Temple and Lehmann bounds for a sum of two powers in the p wave

In the continuum in three dimensions, H = −∇² + V(r) (ħ = 1, mass ½), with V(r) = r² + 4√r. Bound the lowest level E with ℓ = 1, using N-term polynomials in r times r² e^(−1.75r) or in r² times r² e^(−0.6r²) as reduced radial functions. Errors are relative to the kinetic energy.

Bounds are rounded outwards (lower ones down, upper ones up), and Temple's parameter ρ is rounded down. Errors and the gap come from the printed numbers.

Temple's bound, E ≥ ⟨H⟩ − σ²/(ρ − ⟨H⟩) with σ² = ⟨H²⟩ − ⟨H⟩², follows from (H − E)(H − ρ) ≥ 0. It needs a ρ above ⟨H⟩ and no higher than the rest of this sector's spectrum. Interval arithmetic shows V + 2/r² ≥ 46.0611 + 0.069524/sinh²(0.2r) − 42.5004 sech²(0.2r). That Pöschl–Teller potential, a constant plus α²s(s − 1)/sinh²(αr) − α²b(b + 1) sech²(αr) with α = 0.2, s = 1.91 and b = 32.1, adds −α²(b − s − 2n)² to that constant for n nodes. It therefore has its second level at 46.0611 − (0.2·28.19)² ≈ 14.274, so take ρ = 14.2. For reference, node counting gives 9.6965601 < E < 9.6965602, with a kinetic energy near 3.14. The tables give the N-term Ritz upper bound, that state's variance and Temple bound, and Lehmann's lower bound. Brackets give errors from the middle of the node count's interval.

For u = r² e^(−1.75r), Hu/u = 7/r − 3.0625 + 4√r + r². ⟨1/r⟩ = 7/8 = 0.875, ⟨√r⟩ = 45√14 √π/256 ≈ 1.165766 and ⟨r²⟩ = 120/49 ≈ 2.448980, so ⟨H⟩ ≈ 10.17454. The square is 49/r² − 42.875/r + 56/√r + 9.37890625 − 24.5√r + 30r − 6.125r² + 8r^(5/2) + r⁴, so ⟨H²⟩ ≈ 50.021 − 37.516 + 50.776 + 9.379 − 28.561 + 42.857 − 15.000 + 27.217 + 11.195 ≈ 110.368 and σ² ≈ 6.847. Temple subtracts 6.847/4.025 ≈ 1.701.
With u normalized and ru added, the matrices of 1, H and H² are S ≈ [[1, 1.42857], [1.42857, 2.44898]], H ≈ [[10.1745, 14.8506], [14.8506, 28.3039]] and G ≈ [[110.368, 161.904], [161.904, 358.854]]. From the unrounded entries, Ritz's equation is λ² − 26.4373λ + 165.222 ≈ 0. Lehmann's bound, the best Temple bound in the span, is the root below ρ of det(G − ρH − λ(H − ρS)), here λ² − 39.6344λ + 266.491 ≈ 0.
N | Ritz | its σ² | its Temple bound | Lehmann
1 | 10.18 (15%) | 6.85 | 8.47 (39%) | 8.47 (39%)
2 | 10.14 (14%) | 7.80 | 8.21 (47%) | 8.58 (36%)
3 | 9.84 (4.6%) | 2.30 | 9.31 (12%) | 9.52 (5.6%)
4 | 9.720 (0.75%) | 0.836 | 9.53 (5.3%) | 9.628 (2.2%)
6 | 9.7064 (0.31%) | 0.366 | 9.624 (2.3%) | 9.676 (0.65%)
8 | 9.69743 (0.028%) | 0.0707 | 9.681 (0.50%) | 9.6911 (0.17%)
At N = 8 (90 ms), the Ritz state's innermost 1% of probability carries 75% of σ², and its outermost 1% carries 8%.

For u = r² e^(−0.6r²), Hu/u = 6 + 4√r − 0.44r². ⟨√r⟩ ≈ 1.1559834 and ⟨r²⟩ = 25/12 ≈ 2.0833333, so ⟨H⟩ ≈ 9.707267. The square is 36 + 48√r + 16r − 5.28r² − 3.52r^(5/2) + 0.1936r⁴, so ⟨H²⟩ ≈ 36.00000 + 55.48720 + 21.97471 − 11.00000 − 9.32493 + 1.17639 ≈ 94.31337 and σ² ≈ 0.08234. Temple subtracts 0.08234/4.493 ≈ 0.01833.
Adding r²u gives S ≈ [[1, 2.08333], [2.08333, 6.07639]], H ≈ [[9.70727, 20.4229], [20.4229, 67.8797]] and G ≈ [[94.3134, 201.24], [201.24, 786.988]]. From the unrounded entries, Ritz's equation is λ² − 24.05919λ + 139.2951 ≈ 0. Lehmann's is λ² − 24.74699λ + 145.8966 ≈ 0.
N | Ritz | its σ² | its Temple bound | Lehmann
1 | 9.7073 (0.34%) | 0.0823 | 9.6889 (0.24%) | 9.6889 (0.24%)
2 | 9.7024 (0.19%) | 0.0617 | 9.6886 (0.25%) | 9.6889 (0.24%)
3 | 9.69772 (0.037%) | 0.0195 | 9.6933 (0.10%) | 9.6939 (0.085%)
4 | 9.69697 (0.013%) | 0.00915 | 9.6949 (0.053%) | 9.6950 (0.050%)
6 | 9.696640 (0.0025%) | 0.00277 | 9.69602 (0.017%) | 9.69603 (0.017%)
8 | 9.696585 (0.00079%) | 0.00116 | 9.69632 (0.0076%) | 9.69632 (0.0076%)
At N = 8 (0.1 s), the Ritz state's innermost 1% of probability carries 53% of σ², and its outermost 1% carries 11%. The node count's ρ = 14.34 would take Lehmann's bound to 9.69636 (0.0064%).

With ρ = 14.2, the tables give at best 9.69632 ≤ E ≤ 9.696585, a gap of 0.0084%.